Three bosons on a ring with two barriers

Three bosons (ħ = m = 1) move in the continuum on a ring of circumference 12, with −6 ≤ x ≤ 6, in the potential v(x) = 0.5χ[−3.5, −2.5] + 0.2χ[2.75, 3.25], where χ is 1 on its interval and 0 elsewhere. They have the softened dipolar repulsion w(r) = 2/(r² + 1)^(3/2) along the chord r = (12/π)|sin(πΔx/12)|. E is the lowest level without flux. What does a flux Φ of half a quantum do?

Bounds, including those on w and one-particle levels, are rounded outwards (lower ones down, upper ones up). Tabulated gaps come from the printed numbers.

The lowest one-particle levels are:
Φ | orbital | free wavenumber | energy to first order in v | certified at least
0 | 1 | 0 | 0 + 0.050 | 0.032
0 | 2, 3 | ±(1/6)π | 0.137 + 0.050 ± 0.048 | 0.138, 0.222
0 | 4, 5 | ±(1/3)π | 0.548 + 0.050 ± 0.042 | 0.555, 0.643
½ | 1, 2 | ±(1/12)π | 0.034 + 0.050 ± 0.033 | 0.049, 0.088
Dropping w gives E ≥ 3 × 0.032 = 0.096, and w ≥ w(12/π) ≥ 0.032 for each of three pairs raises that to 0.192.

A preliminary trial state gives E ≤ 0.64. Bazley's inequality w ≥ P[P(w + c)⁻¹P]⁻¹P − c holds for any projection P and shift c > 0. If P keeps the orbital products with energy under the cutoff 0.64 + 3c, all others stay at or above 0.64, and a finite matrix gives the bound. Projected singly, the pairs in the orbitals (1,1,1), even or odd under exchange, would trade means for harmonic means:
pair | number | ⟨w⟩ | 1/⟨1/(w + 0.2)⟩ − 0.2
(1,1) even | 3 | 0.381 | 0.151
First order is about 0.096 + 3 × 0.381 ≈ 1.239. The cutoff 1.24 keeps 24 states and gives 0.611. The best trial state's main configurations in the first eight orbitals have these uncertified weights.
orbitals | energy | in that matrix's lowest state | in the best trial state
(1,1,1) | 3 × 0.032 = 0.096 | 0.6118 | 0.5497
(1,2,2) | 0.032 + 2 × 0.138 = 0.308 | 0.1458 | 0.1468
(1,1,3) | 2 × 0.032 + 0.222 = 0.286 | 0.0826 | 0.0808
(1,3,3) | 0.032 + 2 × 0.222 = 0.476 | 0.0594 | 0.0674
(2,3,4) | 0.138 + 0.222 + 0.555 = 0.915 | 0.0406 | 0.0556
(2,2,5) | 2 × 0.138 + 0.643 = 0.919 | 0.0217 | 0.0346
(1,4,4) | 0.032 + 2 × 0.555 = 1.142 | 0.0119 | 0.0165
all others | – | 0.0262 | 0.0486

Rayleigh–Ritz gives upper bounds, and gaps are relative to w's effect, 0.534.
c | cutoff | states | lower | upper | gap | time
0.2 | 1.24 | 24 | 0.611 | 0.654 | 8.1% | 30 ms
0.5 | 2.14 | 58 | 0.6255 | 0.6321 | 1.2% | 30 ms
1.5 | 5.14 | 198 | 0.62944 | 0.62977 | 0.062% | 40 ms
3 | 9.64 | 488 | 0.629644 | 0.629685 | 0.0077% | 0.10 s
7 | 21.64 | 1551 | 0.6296676 | 0.6296737 | 0.0011% | 1.4 s
At the fixed cutoff 9.64, c = 0.15 gives 0.629493, c = 1.5 gives 0.629620, c = 3 gives 0.629644 and c = 3.3 gives only the omitted states' 9.64 − 3 × 3.3 = −0.26. Altogether 0.6296676 ≤ E ≤ 0.6296737. Even without w, the enclosures of the orbital energies would leave a gap of 3.8×10⁻⁶.

The same method encloses the other state.
state | bound without w | main orbitals and weight | lower | upper | minus E
lowest level at Φ = ½ | 0.147 | (1,2,2), 34% | 0.7011161 | 0.7011214 | [0.0714424, 0.0714538]
The flux raises the ground state by between 0.0714424 and 0.0714538.

Other repulsions give:
w | ground state at Φ = 0 | at Φ = ½ | shift
0.2/(r² + 1)^(3/2) | [0.19557, 0.19561] | [0.26022, 0.26026] | [0.06461, 0.06469]
0.5/(r² + 1)^(3/2) | [0.30352, 0.30361] | [0.37477, 0.37486] | [0.07116, 0.07134]
1/(r² + 1)^(3/2) | [0.43819, 0.43830] | [0.51158, 0.51170] | [0.07328, 0.07351]
3/(r² + 1)^(3/2) | [0.77691, 0.77693] | [0.84614, 0.84616] | [0.06921, 0.06925]